Stability against breakup of charges (−2, −2, +3, +3, −2) of masses (5, 3, 2, 2, 1)

Five point charges move in continuous three-dimensional space, with H = Σ pᵢ²/2mᵢ + Σᵢ<ⱼ qᵢqⱼ/rᵢⱼ and ħ = 1. Particles 1 to 5 have charges −2, −2, +3, +3, −2 and masses 5, 3, 2, 2, 1. E is the bottom of the spectrum, at zero total momentum, with identical particles symmetric in space. Labels such as 13 name groups of particles. Is there a bound state, and by how much?

All bounds are rounded outwards (lower ones down, upper ones up). Percentages come from the printed numbers and, except the first trial function's, are rounded down.

By the HVZ theorem the continuum starts at the lowest breakup into two fragments. A trial energy proves binding only against lower bounds on those. A fragment with no attraction counts as 0, and a pair with attraction −g/r and ν = 1/mᵢ + 1/mⱼ has −g²/(2ν). Triples are bounded below by a verified local energy (Barta) or by their pairs, and quadruples by a splitting into triples. Upper bounds come from Gaussians or from their own breakups. Rounded outwards:
13, 14: g = 6, ν = 0.7, energy [−25.715, −25.714]
23, 24: g = 6, ν = 5/6, energy −21.6
35, 45: g = 6, ν = 1.5, energy −12
123, 124: [−31.815, −31.730], at least 23% below its pair 13
134: [−25.761, −25.714], not shown to be below its pair 13
135, 145: [−27.764, −27.676], at least 7.6% below its pair 13
234: [−21.628, −21.600], not shown to be below its pair 23
235, 245: [−23.736, −23.681], at least 9.6% below its pair 23
345: [−12.018, −12.000], not shown to be below its pair 35
1234: [−54.568, −47.314]
1235, 1245: [−32.654, −31.730]
1345: [−41.887, −37.714]
2345: [−37.038, −33.600]

The breakups, up to symmetry, are:
fragments | their charges | energy
235 + 14 | −1, +1 | [−49.451, −49.395]
135 + 24 | −1, +1 | [−49.364, −49.276]
1234 + 5 | +2, −2 | [−54.568, −47.314]
123 + 45 | −1, +1 | [−43.815, −43.730]
1345 + 2 | +2, −2 | [−41.887, −37.714]
2345 + 1 | +2, −2 | [−37.038, −33.600]
1235 + 4 | −3, +3 | [−32.654, −31.730]
134 + 25 | +4, −4 | [−25.761, −25.714]
234 + 15 | +4, −4 | [−21.628, −21.600]
345 + 12 | +4, −4 | [−12.018, −12.000]
125 + 34 | −6, +6 | 0
The threshold is in [−54.568, −49.395]. If the lowest breakup has oppositely charged fragments, their 1/r tail binds them. Here every breakup is of that type. So the system is bound whatever a trial function gives.

A first trial function is exp(−Σ aᵢⱼrᵢⱼ²), with a₁₃ = a₁₄ = 7.3, a₂₃ = a₂₄ = 5.6, a₃₅ = a₄₅ = 1.2 and the rest zero. Its kinetic energy is (3/2)Σaν ≈ (3/2)(2 × 7.3 × 0.7 + 2 × 5.6 × 5/6 + 2 × 1.2 × 1.5) ≈ 34.7. Each ⟨1/r⟩ is √(8/(πΩ)), where Ω is the pair's resistance in a network of conductances aᵢⱼ: Ω₁₂ = 0.1578, Ω₁₃ = Ω₁₄ = 0.1040, Ω₁₅ = 0.4852, Ω₂₃ = Ω₂₄ = 0.1247, Ω₂₅ = 0.5060, Ω₃₄ = 0.1418, Ω₃₅ = Ω₄₅ = 0.4521. The potential energy is 4 × 4.017 − 12 × 4.948 + 4 × 2.291 − 12 × 4.519 + 4 × 2.243 + 9 × 4.238 − 12 × 2.373 ≈ −69.7. The total, about −35.0, is 36% short of −54.568.

Sums of such Gaussians, symmetrized and with every aᵢⱼ locally optimized as a random search adds terms, under a growing cap on their widths, give in ball arithmetic the upper bounds U. Margins are relative, and rounded down.
Gaussians | U | margin below −54.568 | below −49.395 (no proof) | seconds
1 | −42.6 | −22.0% | −13.8% | 0.02
4 | −49.2 | −9.84% | −0.395% | 0.1
12 | −52.0 | −4.71% | 5.27% | 0.6
35 | −53.121 | −2.66% | 7.54% | 1.9
100 | −53.395 | −2.15% | 8.09% | 5.6
300 | −53.447 | −2.06% | 8.20% | 30

The system is bound, as argued above. But U doesn't get below −54.568, so no least binding energy is proved. A separate splitting of H into triples gives E ≥ −70.74, so the binding energy is at most 21.4.

In the last trial state (⟨1/r⟩ is rounded so as to raise the energy, and ⟨r⟩ is uncertified):
pairs | qᵢqⱼ | ⟨1/r⟩ | ⟨r⟩ | ⟨r⟩ of the pair alone
12 | +4 | 3.9121 | 0.337 | –
13, 14 | −6 | 6.0950 | 0.269 | 0.175
15 | +4 | 2.6302 | 0.509 | –
23, 24 | −6 | 5.3506 | 0.293 | 0.208
25 | +4 | 2.5207 | 0.526 | –
34 | +9 | 3.2836 | 0.386 | –
35, 45 | −6 | 2.9457 | 0.496 | 0.375